Quantum bond vibrations in a C₂₀H₁₄ skeleton with one four-membered ring and three six-membered rings

In a Su–Schrieffer–Heeger model without Coulomb terms, 20 π electrons in all, each of spin ½, move on 20 carbon atoms, bonded along 1–2–3–4–5–6–7–8–9–10–5, 1–20–19–4, 8–12–11–9, 11–13–14–15–16–17–18–13. The one-electron matrix h has −t on each of the 23 bonds, and each t is the coordinate of its own untruncated oscillator, with the potential (t − 1)²/κ and the quantum ω. In units of an unstrained bond's hopping, κ = 0.6 and ω = 0.05. Enclose the ground energy E, counted from the free oscillators' zero-point energy.

Bounds are rounded outwards (lower ones down, upper ones up), and both terms of a bond's energy are rounded so as to lower it. The tables' gaps come from the printed numbers.

At t = 1, det(x + h) = (x − 1)³(x + 1)³(x¹⁴ − 20x¹² + 156x¹⁰ − 601x⁸ + 1190x⁶ − 1133x⁴ + 409x² − 16). The occupied Hückel levels are −2.508, −2.192, −1.988, −1.608, −1.260, −1.000, −1.000, −1.000, −0.858, −0.211, which before rounding give −27.249. A Lewis structure that doubles 1–20, 2–3, 4–19, 5–10, 6–7, 8–12, 9–11, 13–18, 14–15, 16–17, at t = 1.6, gives E ≤ −10·2.6 = −26.

At any geometry the electrons' energy is at least −tr|X|, with X = h − μ, and tr|X| ≤ tr(A + XA⁻¹X)/2 for every matrix A > 0. That is quadratic in the t's, so H lies above a set of softened harmonic oscillators. For μ = 0 and a diagonal A, each atom adds −A/2. A bond gains −ct², with c the mean of 1/A on its two atoms, and its ground energy is −c/(1 − κc) + (ω/2)(√(1 − κc) − 1).
A = 2.1, as in McClelland's bound, gives E ≥ −20·1.05 − 23(0.6667 + 0.0039) = −36.4238. Better, take A = 2 on the 14 atoms with two bonds and 2.4 on the six atoms with three bonds:
nine bonds of type 2–2: c = 1/2, 1 − κc = 7/10, energy −0.7143 − 0.0041
ten bonds of type 2–3: c = 11/24, 1 − κc = 29/40, energy −0.6322 − 0.0038
four bonds of type 3–3: c = 5/12, 1 − κc = 3/4, energy −0.5556 − 0.0034
So E ≥ −(14·2 + 6·2.4)/2 − 9·0.7184 − 10·0.636 − 4·0.559 = −36.2616.

From above, relaxing the bonds to t = 1 + κp, with p the bond order, moves the levels to −3.30, −2.97, −2.75, −2.18, −1.69, −1.41, −1.41, −1.40, −1.19, −0.52, at an elastic cost of 5.205. From the unrounded levels, that determinant gives E ≤ −32.410, and mixing in states with one phonon and one electron–hole pair gives E ≤ −32.443 (30 ms). The unrounded levels' HOMO–LUMO gap goes from 0.421 to 1.040. The tables give upper minus lower bound relative to the upper bound's gain over Hückel, here 5.194. The choice A = |X|, with μ at the Fermi level, makes the inequality exact at one geometry. At the relaxed one its diagonal is 1.84, 1.87, 1.81, 2.13, 2.08, 1.78, 1.83, 1.99, 1.98, 1.80, 1.93, 1.56, 2.14, 1.80, 1.88, 1.83, 1.88, 1.80, 1.81, 1.87. The first two rows are worked above, and each later bound is a separate certificate with a full matrix A.
A | E ≥ | gap
a number | −36.4238 | 77%
by number of bonds | −36.2616 | 74%
|X| with every t ≈ 1.35 | no bound: the oscillators are unstable | undefined
|X| at the relaxed geometry | −32.551 | 2.1%
optimized (8 ms) | −32.550 | 2.1%

At the relaxed geometry the comparison potential touches the true one and is convex, so for classical nuclei that geometry is the global minimum (to 10⁻⁶ in energy). The optimized A leaves frequencies of 0.43 to 0.88 times ω. Against the determinant it loses 0.140, 0.67% of that in the potential's minimum and 99.33% in zero-point energy, while the phonon admixture gains 0.033. Uncertified:
bonds | Hückel p | relaxed t | mean t in the lower bound
1–2, 1–20 | 0.66 | 1.40 | 1.39
2–3, 14–15, 17–18, 19–20 | 0.68 | 1.41 | 1.41
3–4, 4–19 | 0.61 | 1.37 | 1.37
4–5 | 0.39 | 1.20 | 1.21
5–6 | 0.67 | 1.41 | 1.41
5–10 | 0.52 | 1.32 | 1.32
6–7 | 0.60 | 1.36 | 1.36
7–8 | 0.69 | 1.43 | 1.42
8–9 | 0.54 | 1.33 | 1.32
8–12 | 0.28 | 1.13 | 1.14
9–10 | 0.75 | 1.45 | 1.45
9–11 | 0.20 | 1.09 | 1.10
11–12 | 0.79 | 1.52 | 1.50
11–13 | 0.44 | 1.23 | 1.23
13–14, 13–18 | 0.59 | 1.37 | 1.36
15–16, 16–17 | 0.65 | 1.39 | 1.39

one change | range of relaxed t | E ≥, relaxed A | E ≥, optimized A | E ≤ | gap
ω = 0.03 | as above | −32.495 | −32.495 | −32.430 | 1.3%
ω = 0.3 | as above | −33.252 | −33.221 | −32.584 | 12%
ω = 0.5 | as above | −33.813 | −33.730 | −32.678 | 19%
ω = 1 | as above | −35.215 | −34.925 | −32.864 | 37%
κ = 0.1 | 1.02 to 1.08 | −28.134 | −28.134 | −28.109 | 2.9%
κ = 0.2 | 1.04 to 1.16 | −29.018 | −29.017 | −28.972 | 2.6%
κ = 0.3 | 1.05 to 1.25 | −29.901 | −29.900 | −29.837 | 2.4%
κ = 1.2 | 1.14 to 2.09 | unstable | −37.871 | −37.697 | 1.7%
κ = 1.5 | 1.16 to 2.38 | unstable | −40.546 | −40.342 | 1.6%